Young-diagram inequalities for an SU(4) strip with three sites, one square and two pentagons per cell

For each n ∈ ℤ, the sites aₙ, bₙ and cₙ have four states (colours), P swaps two sites, and

H = Σₙ [3 [P(aₙ, cₙ) + P(cₙ, aₙ₊₂)] + 2 [P(aₙ, aₙ₊₁) + P(aₙ, bₙ₊₁) + P(bₙ, cₙ₊₁)]].

Bound the ground-state energy per cell, e, in exact rationals.

Bounds are rounded outwards (lower ones down, upper ones up). The gap and percentages come from the printed bounds.

Averaged over n, let x = ⟨P(aₙ, cₙ)⟩, y = ⟨P(aₙ, aₙ₊₁)⟩, z = ⟨P(aₙ, bₙ₊₁)⟩, u = ⟨P(bₙ, cₙ₊₁)⟩ and v = ⟨P(cₙ, aₙ₊₂)⟩, so that e = 3x + 2y + 2z + 2u + 3v. A block here is two groups of sites, with one coupling inside each and one between them. The sum P(A) of all swaps in a group equals Σ(column − row) over the boxes of its Young diagram, which has at most four rows and is written by row lengths. The swaps across are P(A; B) = P(A ∪ B) − P(A) − P(B), and α⊗β → γ gives the diagrams of A, B and A ∪ B. A block's lowest level is a linear inequality on the means, and a linear program combines these.

Single bonds give x ≥ −1, y ≥ −1, z ≥ −1, u ≥ −1 and v ≥ −1, so e ≥ −3 − 2 − 2 − 2 − 3 = −12. Such blocks of three or four gain nothing in x, y, z, u and v alone.

Blocks of five sites:
- P(c₁, a₂, c₃, b₄; a₃) is least for [211]⊗[1] → [2111], at −5 + 2 = −3, so x + y + z + v ≥ −3 (the last optimum had −4).
Then e = x + 2(x + y + z + v) + 2u + v ≥ −1 − 6 − 2 − 1 = −10. An optimal point is x = −1, y = 0, z = −1, u = −1, v = −1. Such blocks of six gain nothing in x, y, z, u and v alone.

Bring in the uncoupled p = ⟨P(bₙ, aₙ₊₁)⟩, which must cancel in the end:
- P(c₁, a₂, c₃, a₄, b₄; a₃) is least for [221]⊗[1] → [2211], at −5 + 2 = −3, tied with [311]⊗[1] → [3111], so x + 2y + z + v ≥ −3.
- P(c₁, a₂, b₂, c₃, b₄; a₃) is least for [221]⊗[1] → [2211], at −5 + 2 = −3, tied with [311]⊗[1] → [3111], so x + y + z + v + p ≥ −3.
- 2P(b₁, a₂; c₂) − P(b₁, a₂) is least for [11]⊗[1] → [111], at 2(−3 + 1) − (−1) = −3, tied with [2]⊗[1] → [21], so 2x + 2u − p ≥ −3.
Then e = (3/5)(x + 2y + z + v) + (4/5)(x + y + z + v + p) + (4/5)(2x + 2u − p) + (3/5)z + (2/5)u + (8/5)v ≥ −9/5 − 12/5 − 12/5 − 3/5 − 2/5 − 8/5 = −46/5 = −9.2. An optimal point is x = −3/5, y = −1/5, z = −1, u = −1, v = −1, p = −1/5.

Bring in the uncoupled q = ⟨P(aₙ, cₙ₊₂)⟩, which must cancel in the end:
- P(c₁, a₂, b₂, c₃; a₁, a₃) is least for [211]⊗[2] → [2211], at −5 + 2 − 1 = −4, tied with [22]⊗[11] → [2211], [22]⊗[2] → [222] and [31]⊗[11] → [3111], so 2x + 2y + z + v + p + q ≥ −4.
- 2P(a₁, c₃; b₂) − P(a₁, c₃) is least for [11]⊗[1] → [111], at 2(−3 + 1) − (−1) = −3, tied with [2]⊗[1] → [21], so 2z + 2u − q ≥ −3.
Then e = (1/2)(x + 2y + z + v) + (1/2)(x + y + z + v + p) + (1/4)(2x + 2y + z + v + p + q) + (3/4)(2x + 2u − p) + (1/4)z + (1/4)(2z + 2u − q) + (7/4)v ≥ −3/2 − 3/2 − 1 − 9/4 − 1/4 − 3/4 − 7/4 = −9. An optimal point is x = −1, y = 0, z = −1, u = −1/2, v = −1, p = 0, q = 0.

All two-group blocks of up to six among nine consecutive sites (ordered a₁, b₁, c₁, a₂, …), with 24 unknowns, give e ≥ −8.7428 from 20 inequalities, a separate certificate that is not printed. The uncoupled p and q were picked with hindsight, by trying subsets of the means in this program's certificate.

From above, take products of antisymmetrized blocks. A swap is −1 inside one, and between blocks its mean is the chance of equal colours. Periods of 1, 2, 3 and 4 cells were searched.
- Single sites, repeated every two cells: give colour 1 to a₁, b₁, colour 2 to c₁, a₂ and colour 3 to b₂, c₂. Then x = 0, y = 0, z = 0, u = 0 and v = 0, so e ≤ 0.
- Pairs, repeated every two cells: antisymmetrize a₁a₂ in colours {1, 2}, b₁c₂ in colours {3, 4} and b₂c₃ in colours {3, 4}. Then x = 0, y = (−1 + 1/2)/2 = −1/4, z = 0, u = −1 and v = 0, so e ≤ −5/2 = −2.5.
- Up to four sites, repeated every four cells: antisymmetrize a₁c₁a₂c₂ in a singlet, b₂a₃c₃b₄ in a singlet and b₃a₄c₄b₅ in a singlet. Then x = −1, y = (−1 + 3×1/4)/4 = −1/16, z = (2×1/4 − 2×1)/4 = −3/8, u = (2×1/4 − 2×1)/4 = −3/8 and v = 1/4, so e ≤ −31/8 = −3.875.

Numerically, weighted clusters of 8 sites certify e ≥ −9.679 (0.5 s for the best cluster tried), and a matrix-product state of bond dimension 32 certifies e ≤ −4.811 (35 s). The gap between the rational bounds −8.7428 (from all two-group blocks) and −31/8 is 4.87, about 62% of the best upper bound's depth below the infinite-temperature energy of 3.

The matrix-product state has x = −0.527, y = −0.019, z = −0.388, u = −0.359, v = −0.565, p = 0.451 and q = 0.249 (uncertified).

With coupling J on the x and v bonds, e = Jx + 2y + 2z + 2u + Jv. Leaving out the uncoupled pairs, the inequalities above give:

J | optimal x, y, z, u, v | e ≥
0 to 1 | 0, −1, −1, −1, 0 | −6
1 to 8 | −1, 0, −1, −1, −1 | −4 − 2J